Spin conditions in density-matrix bounds: BePH with P–H at 1.8 Å, (6e, 7o)

The model geometry is Cs, with these bond lengths in Å: Be–P 1.90; P–H 1.46. Angle: H–P–Be 77°. From there P–H is set to 1.8 Å, the pieces moving rigidly. H is the Coulomb Hamiltonian of 6 electrons in the 7 natural orbitals of a CASSCF/def2-TZVP solution, averaged equally over ³A″ and ¹A′, with 7 inner orbitals (6 a′, 1 a″) kept full. This finite model is defined by its integrals in double precision, and its lower bounds say nothing about the continuum.

Orbitals (Cs labels; main atomic weights; outer means beyond the valence shells):
1 (a′): σ(P–H); P 3p 49%, H 1s 47%
2 (a′): σ(Be–P); P 3p 62%, Be 2s 25%
3 (a″): π(Be–P); P 3p 87%, Be 2p 13%
4 (a′): σ*(Be–P); Be 2s 53%, Be 2p 24%
5 (a′): σ*(P–H); H 1s 48%, P 3p 47%
6 (a″): π*(Be–P); Be 2p 78%, P 3p 13%
7 (a′): partly outer

The determinant Φ with occupations |2211000⟩ and unpaired spins up lies at −355.8353 hartree. E is H's lowest triplet eigenvalue, in millihartree (mEh) from there, and −E will be called the correlation energy. How much does each way of imposing the spin tighten the lower bound, and can the bounds order the triplet and the singlet of this H?

Energy bounds are rounded outwards (lower ones down, upper ones up). The gaps and percentages that follow come from the printed numbers.

⟨H⟩ is linear in the one- and two-electron density matrices (the moments), so its minimum under conditions that every state obeys is a lower bound, here certified in interval arithmetic. The minimizing moments are called the optimum. With annihilators a, occupations n = a†a and their total N, ⟨B†B⟩ ≥ 0 for any linear combination B of monomials aa (D), a†a† (Q) or a†a (G). For aaa (T1) or a†aa (T2), the three-electron terms cancel in ⟨B†B + BB†⟩ ≥ 0. T2′ is ⟨B†B + CC†⟩ ≥ 0, where C is of type a†aa and B adds single annihilators to it.

Full CI (298 ³A″ functions) gives a state Ψ with the leading weights |2211000⟩ 0.893, |2112000⟩ 0.041, |0211200⟩ 0.028, |2201010⟩ 0.0077, |2011002⟩ 0.0040, |2011020⟩ 0.0037 and occupations 1.928, 1.926, 0.989, 1.040, 0.070, 0.026, 0.022. Ψ proves E ≤ −65.422 and is numerically exact, so a lower bound's gap to that is its own slack. The lowest singlet (¹A′, led by |2220000⟩ 0.839, |2121000⟩ 0.037) is at most −69.301, the lowest quintet (⁵A′, led by |2111010⟩ 0.926, |0111210⟩ 0.032) is at most 146.2 and the lowest septet (⁷A′, led by |1111110⟩ 0.984, |1111011⟩ 0.0073) is at most 329.7.

With only ⟨X(N − 6)⟩ = 0, for X = 1 or a†a, every spin is admitted, so the singlet caps the bound at −69.301. ⟨X(S_z − 1)⟩ = 0 admits every S ≥ 1. ⟨S²⟩ = 2 on spin-averaged moments admits mixtures, such as 5/6 singlet and 1/6 septet (5/6×0 + 1/6×12 = 2). Those trial states give 5/6×(−69.301) + 1/6×329.7 ≈ −2.8, which is above E, so this mixture does no harm. One can also fix ⟨S²⟩ together with any S_z of the triplet. In the top component, S_z = 1, which is Ψ's and has 4 ↑ and 2 ↓ electrons, ⟨S₋S₊⟩ = 2 − 1×2 = 0, so ⟨XS₊⟩ = 0 as well.

Lower bounds on E, with gaps over the correlation energy (– was not run):
imposed | moments | DQG | DQG+T1 | DQG+T1+T2′ | seconds | ⟨S²⟩ at DQG
no spin | 365 | −87.3 (33%) | −78.46 (20%) | −70.30 (7.5%) | 0.2/0.3/2.1 | 0.72
S², averaged | 365 | −81.13 (24%) | −72.17 (10%) | −66.612 (1.8%) | 0.2/0.3/2.0 | 2.00
S_z = 1 alone | 923 | −71.07 (8.6%) | −66.853 (2.2%) | – | 0.8/1.3 | 2.02
S², S_z = 0 | 923 | −80.70 (23%) | −71.68 (9.6%) | – | 0.5/1.0 | 2.00
S², S_z = 1, S₊ | 923 | −70.80 (8.2%) | −66.813 (2.1%) | −65.548 (0.19%) | 0.6/1.2/10 | 2.00

The top component closes 66% of the averaged DQG gap. In a true triplet, the projection theorem gives that component's n↑, n↓ = n/2 ± 1/2 ⟨s·S⟩ for an orbital with occupation n and spin s. At the DQG optima (uncertified):
orbital | n↑, n↓ in Ψ | top component | averaged n | averaged ⟨s·S⟩ | implied n↑, n↓
1 | 0.965, 0.963 | 0.963, 0.958 | 1.903 | 0.046 | 0.975, 0.929
2 | 0.988, 0.939 | 0.986, 0.929 | 1.908 | 0.037 | 0.973, 0.936
3 | 0.984, 0.005 | 0.980, 0.012 | 1.056 | 0.951 | 1.004, 0.053
4 | 0.995, 0.045 | 0.989, 0.046 | 0.967 | 0.934 | 0.951, 0.017
5 | 0.036, 0.034 | 0.042, 0.036 | 0.088 | 0.036 | 0.062, 0.026
6 | 0.022, 0.004 | 0.026, 0.007 | 0.044 | −0.001 | 0.022, 0.023
7 | 0.011, 0.010 | 0.015, 0.013 | 0.034 | −0.002 | 0.016, 0.018
No triplet has n₃↑ = 1.004.

With S_z = 1 alone, the DQG optimum breaks ⟨XS₊⟩ = 0 for X = a†₃↓a₃↑.
term of XS₊ | Ψ | that optimum
a†₁↑a†₃↓a₃↑a₁↓ | −0.001 | −0.001
a†₂↑a†₃↓a₃↑a₂↓ | 0.000 | 0.001
n₃↓ − n₃↑n₃↓ | 0.001 | 0.009
a†₃↓a†₄↑a₄↓a₃↑ | 0.000 | 0.002
a†₃↓a†₅↑a₅↓a₃↑ | −0.001 | −0.001
a†₃↓a†₆↑a₆↓a₃↑ | 0.000 | 0.000
a†₃↓a†₇↑a₇↓a₃↑ | 0.000 | 0.000
sum | −0.001 (0 before rounding) | 0.010

Even in the top component, the DQG optimum violates T1, for example on orbitals 2 [σ(Be–P)], 3 [π(Be–P)], 4 [σ*(Be–P)] and 6 [π*(Be–P)]. Take B₁ = a₄↑a₃↑a₂↓ and B₂ = a₆↑a₃↓a₃↑ (braces are anticommutators).
rounded mean of | Ψ | DQG
{B₁†, B₁} = n₂↓n₃↑n₄↑ + (1−n₂↓)(1−n₃↑)(1−n₄↑) = 1 − n₂↓ − n₃↑ − n₄↑ + n₂↓n₃↑ + n₂↓n₄↑ + n₃↑n₄↑ | 0.9257 | 0.9206
{B₂†, B₂} = n₃↑n₃↓n₆↑ + (1−n₃↑)(1−n₃↓)(1−n₆↑) | 0.0036 | 0.0014
{B₁†, B₂} = −[n₃↑ + (1−n₃↑)]a†₂↓a†₄↑a₆↑a₃↓ = −a†₂↓a†₄↑a₆↑a₃↓ | −0.0524 | −0.0618
In the last column the cross term's size exceeds the Cauchy–Schwarz limit √(0.9206×0.0014) = 0.0359. For B = B₁ + 10B₂, ⟨B†B + BB†⟩ = 0.9206 + 100×0.0014 − 20×0.0618 = −0.1754, against 0.2377 in Ψ. Alone, this 2×2 block gives E ≥ −70.75, closing 0.9% of the gap.

There too, the DQG optimum violates T2, for example on orbitals 1 [σ(P–H)], 3 [π(Be–P)], 4 [σ*(Be–P)] and 5 [σ*(P–H)]. Take B₁ = a†₃↓a₄↑a₃↑, B₂ = a†₅↓a₄↑a₁↑ and B₃ = a†₁↓a₅↑a₄↑.
rounded mean of | Ψ | DQG
{B₁†, B₁} = n₃↑(1−n₃↓)n₄↑ + (1−n₃↑)n₃↓(1−n₄↑) = n₃↓ − n₃↑n₃↓ + n₃↑n₄↑ − n₃↓n₄↑ | 0.9791 | 0.9737
{B₂†, B₂} = n₁↑n₄↑(1−n₅↓) + (1−n₁↑)(1−n₄↑)n₅↓ | 0.9566 | 0.9575
{B₃†, B₃} = (1−n₁↓)n₄↑n₅↑ + n₁↓(1−n₄↑)(1−n₅↑) | 0.0357 | 0.0323
{B₁†, B₂} = −[n₄↑ + (1−n₄↑)]a†₃↑a†₅↓a₃↓a₁↑ = −a†₃↑a†₅↓a₃↓a₁↑ | 0.0059 | 0.0111
{B₁†, B₃} = [n₄↑ + (1−n₄↑)]a†₁↓a†₃↑a₅↑a₃↓ = a†₁↓a†₃↑a₅↑a₃↓ | −0.0343 | −0.0611
{B₂†, B₃} = [n₄↑ + (1−n₄↑)]a†₁↑a†₁↓a₅↓a₅↑ = a†₁↑a†₁↓a₅↓a₅↑ | −0.1682 | −0.1749
For B = B₁ + 2B₂ + 11B₃, the last column gives ⟨B†B + BB†⟩ = 0.9737 + 4×0.9575 + 121×0.0323 + 4×0.0111 − 22×0.0611 − 44×0.1749 = −0.2834, against 0.9934 in Ψ. Alone, this 3×3 block gains next to nothing.

With averaged moments, the DQG optimum violates T1, for example on orbitals 1 [σ(P–H)], 4 [σ*(Be–P)] and 5 [σ*(P–H)]. For B = a₅↑a₄↓a₁↑, {B†, B} = n₁↑n₄↓n₅↑ + (1−n₁↑)(1−n₄↓)(1−n₅↑) = 1 − n₁↑ − n₄↓ − n₅↑ + n₁↑n₄↓ + n₁↑n₅↑ + n₄↓n₅↑ has the mean 0.002 in the averaged Ψ, but −0.010 in that optimum.

The singlet is bounded with averaged moments and ⟨S²⟩ = 0. With the top component's bounds and the two trial energies, that encloses its height above the triplet.
conditions | singlet ≥ | at least | at most
DQG | −83.20 | −83.20 − (−65.422) = −17.778 | −69.301 − (−70.80) = 1.499
DQG+T1 | −75.18 | −75.18 − (−65.422) = −9.758 | −69.301 − (−66.813) = −2.488
DQG+T1+T2′ | −69.919 | −69.919 − (−65.422) = −4.497 | −69.301 − (−65.548) = −3.753
DQG+T1 proves that the singlet is the lower of the two in these orbitals, and the last rung pins the splitting to a width of 0.744, or 19% of the trial energies' difference.